Pairing of 8 active neutrons in orbits of a spherical Nilsson potential: quasi-spin bounds

Above a frozen core, the model keeps five levels (1p1/2, 0g9/2, 1d5/2, 0g7/2, 2s1/2) at ε = 0, 3, 6.3, 7.3, 8.3 MeV, with room for Ω = 1, 5, 3, 4, 1 time-reversed pairs. All 8 neutrons are paired (seniority 0). With p_j pairs in level j, and S₊ = Σ S_j₊ creating a pair in any state,
H = 6 p₂ + 12.6 p₃ + 14.6 p₄ + 16.6 p₅ − G S₊S₋, G = 1.5 MeV.
Bound the lowest energy E in this sector.

Bounds are rounded outwards (lower ones down, upper ones up), and the terms that go into them to the safe side. Gaps come from the printed numbers, unless stated otherwise.

The levels are quasi-spins 1/2, 5/2, 3/2, 2, 1/2, with S_j₊S_j₋ = p_j(Ω_j − p_j + 1). The Fermi sea p = (1, 3, 0, 0, 0) gives E ≤ 18 − 1.5·(1·1 + 3·3) = 3. The total quasi-spin is ≤ 7, so its Casimir gives S₊S₋ ≤ 4·11 = 44 and E ≥ 18 − 1.5·44 = −48. The state φ that attains 44 fills each level to 2/7, and has energy (2/7)·142.8 − 66 ≤ −25.2.

Cauchy–Schwarz. With weights w = 0.14, 0.32, 0.22, 0.26, 0.06 of sum 1, S₊S₋ ≤ Σ S_j₊S_j₋/w_j, so H ≥ Σ f_j(p_j) with convex f_j:
f₁ = −(1.5/0.14) p(2 − p), increments −10.7
f₂ = 6 p − (1.5/0.32) p(6 − p), increments −17.4, −8.1, 1.3, 10.7, 20.1
f₃ = 12.6 p − (1.5/0.22) p(4 − p), increments −7.9, 5.8, 19.4
f₄ = 14.6 p − (1.5/0.26) p(5 − p), increments −8.5, 3.1, 14.6, 26.1
f₅ = 16.6 p − (1.5/0.06) p(2 − p), increments −8.4
The 4 smallest increments end at −8.4 (next: −8.1) and give p = (1, 1, 0, 1, 1), so E ≥ −10.72 − 17.44 + 0 − 8.48 − 8.4 ≥ −45.1.

Schur complement. The state φ draws 4 of 14 places without replacement, so its energy variance is (4·10/13)·[1784.48/14 − (142.8/14)²] ≤ 72.08. Orthogonal to φ the quasi-spin is ≤ 6, so S₊S₋ ≤ 3·10 and H ≥ 18 − 1.5·30 = −27. The lower root of (−25.2 − E)(−27 − E) = 72.08 gives E ≥ −34.7.

Two-level pieces. Write H as a sum of four pieces, each with one step of the spectrum and a share of G, so that E is at least the sum of their minima. With q pairs above level k, a piece is tridiagonal in q, for two quasi-spins that Perron–Frobenius makes maximal.
k | piece | quasi-spins | q | lowest ≥
1 | 6 q − 0.42 S₊S₋ | 1/2, 13/2 | 3 to 4 | 2.28
2 | 6.6 q − 0.855 S₊S₋ | 3, 4 | 0 to 4 | −25.34
3 | 2 q − 0.21 S₊S₋ | 9/2, 5/2 | 0 to 4 | −7.23
4 | 2 q − 0.015 S₊S₋ | 13/2, 1/2 | 0 to 1 | −0.61
Piece 1 has diagonal (3.72, 7.2) and off-diagonal −0.42·(√40). Shifted by −2.28, its pivots are 1.44, 0.020 > 0.
Piece 2 has diagonal (−10.26, −10.5, −7.32, −0.72, 9.3) and off-diagonal −0.855·(√96, √168, √180, √120). Shifted by 25.34, its pivots are 15.1, 10.2, 5.96, 2.55, 0.30 > 0.
Piece 4 has diagonal (−0.6, 1.49) and off-diagonal −0.015·(√40). Shifted by 0.61, its pivots are 0.0100, 1.2 > 0.
Summing all four, E ≥ −30.90.

Barta. No off-diagonal element of H is positive, so E is at least the least local energy Hψ/ψ of any ψ > 0. With the amplitude Π x_j^p_j on each placement of the 4 pairs, Hψ/ψ = Σ 2ε_j p_j − G[4 + (Σ p_j/x_j)(Σ (Ω_j − p_j) x_j)]. For x = 1, 0.698, 0.51, 0.472, 0.438, the five lowest of the 40 fillings p and the highest are
(0, 4, 0, 0, 0): 24 − 1.5·(4 + 5.731·5.554) ≥ −29.75
(1, 3, 0, 0, 0): 18 − 1.5·(4 + 5.298·5.252) ≥ −29.74
(0, 0, 3, 1, 0): 52.4 − 1.5·(4 + 8.001·6.344) ≥ −29.74
(0, 0, 0, 3, 1): 60.4 − 1.5·(4 + 8.6391·6.492) ≥ −29.73
(0, 0, 3, 0, 1): 54.4 − 1.5·(4 + 8.1655·6.378) ≥ −29.72
(1, 0, 0, 2, 1): 45.8 − 1.5·(4 + 7.5204·5.964) ≥ −27.48
So E ≥ −29.75.

The projected BCS state (S₁₊ + 0.73 S₂₊ + 0.52 S₃₊ + 0.48 S₄₊ + 0.44 S₅₊)⁴|0⟩/4! has a squared norm of about 22.3, the t⁴ coefficient of (1 + t) (1 + 0.5329 t)⁵ (1 + 0.2704 t)³ (1 + 0.2304 t)⁴ (1 + 0.1936 t). It has ⟨p⟩ ≈ 0.542, 1.86, 0.663, 0.772, 0.166 and, from unrounded values, Σ 2ε_j⟨p_j⟩ ≤ 33.5257 and ⟨S₊S₋⟩ ≥ 41.52445, so E ≤ 33.5257 − 1.5·41.52445 ≤ −28.760. Barta's least and greatest local energies Hψ/ψ for a converged ψ > 0 (40 components, 10 ms) give −28.766 ≤ E ≤ −28.765, with ⟨p⟩ ≈ 0.542, 1.84, 0.672, 0.774, 0.168. That upper bound is a gain of 31.765 MeV on the sea, of which this projected state misses 0.016%.

The column G = 1.5 gives the gap from each lower bound above to −28.765, as a share of that gain. The other two use their own gains, and retuned, unrounded bounds.
method | G = 0.375 | G = 1.5 | G = 6 | time
Casimir | 479% | 61% | 12% | <1 ms
Cauchy–Schwarz | 146% | 51% | 34% | 70 ms
Schur | 397% | 19% | 0.16% | <1 ms
two-level pieces | 69% | 6.7% | 0.33% | 80 ms
Barta | 51% | 3.1% | 0.13% | 20 ms